Temple's inequality for a hindered plane rotor

(a) A plane rotor has H = −d²/dθ² + V with V = −(1/2) cos 2θ − (1/20) cos 4θ, on 2π-periodic functions and in units of its rotational constant. E₀ is its lowest energy among states odd in θ. Enclose E₀ from the mean and variance of H in simple states, with a proved bound on the next level.
(b) As in (a), with V = −(1/2) cos 2θ − (1/10) cos 4θ.
(c) As in (a), with V = −(1/2) cos 2θ − cos 4θ.

Bounds are rounded outwards (lower ones down, upper ones up), and energy variances are rounded up. Gaps and percentages come from the rounded numbers as printed.

(a) Writing ψ = f(θ) sin θ turns H into −∇² + V on f, where ∇²f = f″ + 2f′ cot θ, with weight sin²θ, and V gains the constant 1. With c = cos θ ∈ [−1, 1] and the constant 1 included, V = −2c⁴/5 − 3c²/5 + 29/20.

Let E₁ be the next level in this sector. Without V, level n is n(n + 2). Since
  V − 9/20 = −2c⁴/5 − 3c²/5 + 1 = (1 − c²)(2c²/5 + 1) ≥ 0
min–max gives E₁ ≥ 3 + 9/20 = 69/20.

If E₁ ≥ ρ, then (H − E₀)(H − ρ) ≥ 0, so a state of mean energy η < ρ and variance σ² gives Temple's bounds η − σ²/(ρ − η) ≤ E₀ ≤ η. Take ρ = 69/20.

For f = 1 + c²/8, (H − 1)f = −c⁶/20 − 19c⁴/40 + 73c²/160 + 1/5. Averaging over the normalized measure, ⟨cⁿ⁺²⟩/⟨cⁿ⟩ = (n + 1)/(n + 4) and odd moments vanish, so ⟨c²⟩ = 1/4, ⟨c⁴⟩ = 1/8, ⟨c⁶⟩ = 5/64, ⟨c⁸⟩ = 7/128, ⟨c¹⁰⟩ = 21/512 and ⟨c¹²⟩ = 33/1024. Then
  ‖f‖² = ⟨c⁴/64 + c²/4 + 1⟩ = 1/512 + 1/16 + 1 = 545/512
  (f, (H − 1)f) = ⟨−c⁸/160 − 7c⁶/64 − 107c⁴/256 + 77c²/160 + 1/5⟩ = −7/20480 − 35/4096 − 107/2048 + 77/640 + 1/5 = 1327/5120
  ‖(H − 1)f‖² = ⟨c¹²/400 + 19c¹⁰/400 + 9c⁸/50 − 1451c⁶/3200 + 93c⁴/5120 + 73c²/400 + 1/25⟩ = 33/409600 + 399/204800 + 63/6400 − 1451/40960 + 93/40960 + 73/1600 + 1/25 = 5271/81920
so η = 1 + (1327/5120)/(545/512) = 6777/5450 and σ² = (5271/81920)/(545/512) − (1327/5450)² < 0.00117. Thus E₀ ≥ 6777/5450 − 0.00117/(69/20 − 6777/5450) > 1.24295.

So 1.24295 ≤ E₀ ≤ 1.24349, a gap of 0.030% of the height above the bottom of the well (1.79). Numerically (uncertified) E₀ ≈ 1.243429. On the same scale the lower bound misses it by 0.027%, and the upper by 0.0034%. By Eckart's inequality this state has a squared overlap of at least (ρ − η)/(ρ − E₀) ≥ (24051/10900)/(69/20 − 1.24295) ≥ 0.99975 with the true one.

(b) With c = cos θ ∈ [−1, 1] and the constant 1 included, V = −4c⁴/5 − c²/5 + 7/5.

Without V, level n is n(n + 2). Since
  V − 2/5 = −4c⁴/5 − c²/5 + 1 = (1 − c²)(4c²/5 + 1) ≥ 0
min–max gives E₁ ≥ 3 + 2/5 = 17/5.

Take ρ = 17/5.

For f = 1 + c²/8, (H − 1)f = −c⁶/10 − 33c⁴/40 + 17c²/20 + 3/20. Averaging over the normalized measure, ⟨cⁿ⁺²⟩/⟨cⁿ⟩ = (n + 1)/(n + 4) and odd moments vanish, so ⟨c²⟩ = 1/4, ⟨c⁴⟩ = 1/8, ⟨c⁶⟩ = 5/64, ⟨c⁸⟩ = 7/128, ⟨c¹⁰⟩ = 21/512 and ⟨c¹²⟩ = 33/1024. Then
  ‖f‖² = ⟨c⁴/64 + c²/4 + 1⟩ = 1/512 + 1/16 + 1 = 545/512
  (f, (H − 1)f) = ⟨−c⁸/80 − 13c⁶/64 − 23c⁴/32 + 139c²/160 + 3/20⟩ = −7/10240 − 65/4096 − 23/256 + 139/640 + 3/20 = 5341/20480
  ‖(H − 1)f‖² = ⟨c¹²/100 + 33c¹⁰/200 + 817c⁸/1600 − 573c⁶/400 + 19c⁴/40 + 51c²/200 + 9/400⟩ = 33/102400 + 693/102400 + 5719/204800 − 573/5120 + 19/320 + 51/800 + 9/400 = 563/8192
so η = 1 + (5341/20480)/(545/512) = 249/200 and σ² = (563/8192)/(545/512) − (49/200)² < 0.00454. Thus E₀ ≥ 249/200 − 0.00454/(17/5 − 249/200) > 1.24289.

So 1.24289 ≤ E₀ ≤ 1.24500, a gap of 0.11% of the height above the bottom of the well (1.84). Numerically (uncertified) E₀ ≈ 1.244708. On the same scale the lower bound misses it by 0.099%, and the upper by 0.016%. By Eckart's inequality this state has a squared overlap of at least (ρ − η)/(ρ − E₀) ≥ (431/200)/(17/5 − 1.24289) ≥ 0.99902 with the true one.

(c) With c = cos θ ∈ [−1, 1] and the constant 1 included, V = −8c⁴ + 7c² + 1/2.

Without V, level n is n(n + 2). Since
  V + 1/2 = −8c⁴ + 7c² + 1 = (1 − c²)(8c² + 1) ≥ 0
min–max gives E₁ ≥ 3 − 1/2 = 5/2.

Take ρ = 5/2.

For f = 1, (H − 1/2)f = 7c² − 8c⁴. Averaging over the normalized measure, ⟨cⁿ⁺²⟩/⟨cⁿ⟩ = (n + 1)/(n + 4) and odd moments vanish, so ⟨c²⟩ = 1/4, ⟨c⁴⟩ = 1/8, ⟨c⁶⟩ = 5/64 and ⟨c⁸⟩ = 7/128. Then
  (f, (H − 1/2)f) = ⟨−8c⁴ + 7c²⟩ = −1 + 7/4 = 3/4
  ‖(H − 1/2)f‖² = ⟨64c⁸ − 112c⁶ + 49c⁴⟩ = 7/2 − 35/4 + 49/8 = 7/8
so η = 1/2 + 3/4 = 5/4 and σ² = 7/8 − (3/4)² = 5/16. Thus E₀ ≥ 5/4 − (5/16)/(5/2 − 5/4) = 1.

So 1.000 ≤ E₀ ≤ 1.250, a gap of 9.2% of the height above the bottom of the well (2.73). Numerically (uncertified) E₀ ≈ 1.2318. On the same scale the lower bound misses it by 8.5%, and the upper by 0.67%. By Eckart's inequality this state has a squared overlap of at least (ρ − η)/(ρ − E₀) ≥ (5/4)/(5/2 − 1) ≥ 0.83 with the true one.